Freezing one spin at a time: a lower bound for a pentagonal bipyramid in the attractive Hubbard model

The seven sites have one orbital each, and the 15 bonds are 1–2–3–4–5–6, 1–5, 1–6, 1–7, 2–6, 2–7, 3–6, 3–7, 4–6, 4–7 and 5–7. The Hamiltonian is H = −t Σ hᵢⱼ + U Σ nᵢ↑nᵢ↓, where hᵢⱼ = Σσ (c†ᵢσ cⱼσ + h.c.) hops along a bond. Here t = 1 and U = −2, so energies are in units of t.

We bound E₀, the lowest energy of this finite lattice model with six electrons, from below using only 7×7 matrices.

Bounds are rounded outwards (lower ones down, upper ones up), unless marked “about”. Gaps and percentages come from the printed numbers.

The one-electron levels are −4.317, −0.618 (twice), 0, 1.618 (twice) and 2.317, so six free electrons close a shell below a gap of 0.618. Minimizing the one-body part and the interaction separately gives about −17.11. From above, the best determinant found gives −14.0747 and a Lanczos vector of spin 0 over 1225 determinants gives E₀ ≤ −14.3610, a correlation energy of 0.2863.

Every multiplet has a state with three electrons of each spin. Write H = H↑ + H↓, where H↑ has the up spins' one-body terms and half of the interaction. The down electrons don't move in H↑ (a Falicov–Kimball model), so its minimum is found by freezing them on three sites, lowering those by 1, and filling the lowest three levels. H↓ has the same minimum. There are 35 patterns, in 5 symmetry classes, and all were bounded in interval arithmetic in <0.01 s. A bond is cut if just one of its ends holds a frozen electron.

frozen on | equivalent patterns | bonds cut | moving electrons there | energy ≥
{1, 2, 4} | 5 | 10 | 1.92 | −7.3030
{1, 2, 3} | 5 | 8 | 1.84 | −7.2744
{1, 2, 6} | 10 | 7 | 1.61 | −6.9641
{1, 3, 6} | 10 | 9 | 1.56 | −6.9374
{1, 6, 7} | 5 | 10 | 2.11 | −6.9274

With {1, 2, 4} frozen, the filled levels are −4.749, −1.554 and −1, and the next is 0.000. No pattern cuts more than its 10 bonds. Before rounding, the filled levels add up to the table's first energy, so E₀ ≥ 2×(−7.3030) = −14.6060. That closes 91% of the distance from −17.11 to the upper bound and leaves 86% of the correlation energy.

Nothing yet makes the frozen and the moving electrons share one density, as the two spins do at Sᶻ = 0 in any multiplet. Adding Σ wᵢ(nᵢ↑ − nᵢ↓) to H↑ and subtracting it from H↓ leaves H unchanged, and keeps the halves mirror images. A moving electron now pays wᵢ and a frozen one −wᵢ. The table gives mean densities per spin and site for the pattern above, each rounded on its own, and tuned values of w, with w₁ = 0.

equivalent sites | frozen | moving | trial state | w
1, 2, 3, 4, 5 | 3/5 | 0.54 | 0.54 | 0
6, 7 | 0 | 0.15 | 0.15 | 0.37

lowest patterns now | bonds cut | filled levels' sum ≥ | Σw over the pattern | energy ≥
{1, 2, 6} | 7 | −6.8280 | 0.37 | −7.1980
{1, 2, 4} | 10 | −7.1937 | 0 | −7.1937
{1, 3, 6} | 9 | −6.8034 | 0.37 | −7.1734
{1, 2, 3} | 8 | −7.1617 | 0 | −7.1617
{1, 6, 7} | 10 | −6.4101 | 0.74 | −7.1501

So E₀ ≥ 2×(−7.1980) = −14.3960, and the gap shrinks by 86%, to 12% of the correlation energy. For other U and electron numbers N the same steps give:

U | N | a lowest pattern at w = 0 | bonds cut | E₀ ≥ | with tuned w | E₀ ≤ (determinant)
−4 | 6 | {1, 2, 4} | 10 | −18.784 | −18.622 | −17.191
0.5 | 6 | {1, 6, 7} | 10 | −10.680 | −10.395 | −10.374
2 | 6 | {1, 6, 7} | 10 | −9.563 | −9.121 | −8.355
4 | 6 | {1, 6, 7} | 10 | −8.404 | −8.171 | −6.592
8 | 6 | {1, 2, 4} | 10 | −6.941 | −6.928 | −4.734
16 | 6 | {1, 2, 4} | 10 | −5.884 | −5.705 | −3.431
−2 | 2 | {6} | 5 | −9.049 | −8.988 | −8.925
−2 | 4 | {1, 3} | 8 | −12.056 | −11.877 | −11.368
−2 | 8 | {1, 2, 6, 7} | 8 | −16.259 | −16.140 | −15.742
−2 | 10 | {1, 2, 3, 6, 7} | 6 | −15.856 | −15.815 | −15.305
−2 | 12 | {1, 2, 3, 4, 5, 6} | 5 | −15.456 | −15.293 | −15.124